Symmetry sectors of spinless fermions on an octahedron

The bonds ⟨ij⟩ are 1–2, 1–3, 1–4, 1–5, 2–3, 2–4, 2–6, 3–5, 3–6, 4–5, 4–6, 5–6. N fermions have H = Σ [V nᵢnⱼ − t(cᵢ†cⱼ + cⱼ†cᵢ)]. Enclose the lowest eigenvalue E₀, and find its symmetry, for
  (a) N = 4; t = −1; V = 6
  (b) N = 4; t = −1; V = 4
  (c) N = 4; t = −1; V = 3

The distance from E₀ to the levels of any other sector is rounded down.

(a) Label each site by its occupation, and order the creation operators by site. A symmetry relabels them, and reordering gives a sign. Split the 15 states by their signs under the site swap (1 2)(3 4)(5 6), the site swap (1 5)(2 6)(3 4) and the site swap (1 6)(2 5)(3 4). In a sector, the amplitudes of a few configurations fix the rest, and each row below gives Hψ at one of them.

Sector (+ + +), on 111010, 110011: [[28, −1], [−8, 24]]. Its characteristic polynomial is x² − 52x + 664. The lowest root is 26 − 2√3 ≈ 22.5359.

Sector (+ + −), on 111100, 111010, 101110: [[30, 4, 0], [1, 32, −1], [0, −4, 30]]. Each diagonal entry, less the sizes of the rest of its row, gives the start of a Gershgorin disc: 26, 30, 26. So no level is below 26.

Sector (+ − +), on 111100, 111010, 101101: [[30, 4, 2], [1, 30, −1], [2, −4, 24]]. Its polynomial is x³ − 84x² + 2328x − 21248 = (x − 32)(x² − 52x + 664). The lowest root is 26 − 2√3 ≈ 22.5359.

Sector (+ − −), on 111010: one level, 30.

Sector (− + +), on 111010, 101110, 101101: [[30, −1, 1], [−4, 30, 2], [4, 2, 24]]. Its polynomial is that of (+ − +).

Sector (− + −), on 111010: one level, 30.

Sector (− − +), on 111010: one level, 32.

Sector (− − −), on 111010: one level, 28.

So E₀ = 26 − 2√3 ≈ 22.5359, in sectors (+ + +), (+ − +) and (− + +). Every level of the other sectors is at least 3.46 higher.

(b) Split the 15 states by their signs under the site swap (1 2)(3 4)(5 6), the site swap (1 5)(2 6)(3 4) and the site swap (1 6)(2 5)(3 4).

Sector (+ + +), on 111010, 110011: [[18, −1], [−8, 16]]. Its polynomial is x² − 34x + 280 = (x − 20)(x − 14). The lowest root is 14.

Sector (+ + −), on 111100, 111010, 101110: [[20, 4, 0], [1, 22, −1], [0, −4, 20]]. Gershgorin's discs start at 16, 20, 16. So no level is below 16.

Sector (+ − +), on 111100, 111010, 101101: [[20, 4, 2], [1, 20, −1], [2, −4, 16]]. Its polynomial is x³ − 56x² + 1028x − 6160 = (x − 22)(x − 20)(x − 14). The lowest root is 14.

Sector (+ − −), on 111010: one level, 20.

Sector (− + +), on 111010, 101110, 101101: [[20, −1, 1], [−4, 20, 2], [4, 2, 16]]. Its polynomial is that of (+ − +).

Sector (− + −), on 111010: one level, 20.

Sector (− − +), on 111010: one level, 22.

Sector (− − −), on 111010: one level, 18.

So E₀ = 14, in sectors (+ + +), (+ − +) and (− + +). Every level of the other sectors is at least 2.00 higher.

(c) Split the 15 states by their signs under the site swap (1 2)(3 4)(5 6), the site swap (1 5)(2 6)(3 4) and the site swap (1 6)(2 5)(3 4).

Sector (+ + +), on 111010, 110011: [[13, −1], [−8, 12]]. Its polynomial is x² − 25x + 148. The lowest root is 25/2 − √33/2 ≈ 9.6277.

Sector (+ + −), on 111100, 111010, 101110: [[15, 4, 0], [1, 17, −1], [0, −4, 15]]. Gershgorin's discs start at 11, 15, 11. So no level is below 11.

Sector (+ − +), on 111100, 111010, 101101: [[15, 4, 2], [1, 15, −1], [2, −4, 12]]. Its polynomial is x³ − 42x² + 573x − 2516 = (x − 17)(x² − 25x + 148). The lowest root is 25/2 − √33/2 ≈ 9.6277.

Sector (+ − −), on 111010: one level, 15.

Sector (− + +), on 111010, 101110, 101101: [[15, −1, 1], [−4, 15, 2], [4, 2, 12]]. Its polynomial is that of (+ − +).

Sector (− + −), on 111010: one level, 15.

Sector (− − +), on 111010: one level, 17.

Sector (− − −), on 111010: one level, 13.

So E₀ = 25/2 − √33/2 ≈ 9.6277, in sectors (+ + +), (+ − +) and (− + +). Every level of the other sectors is at least 1.37 higher.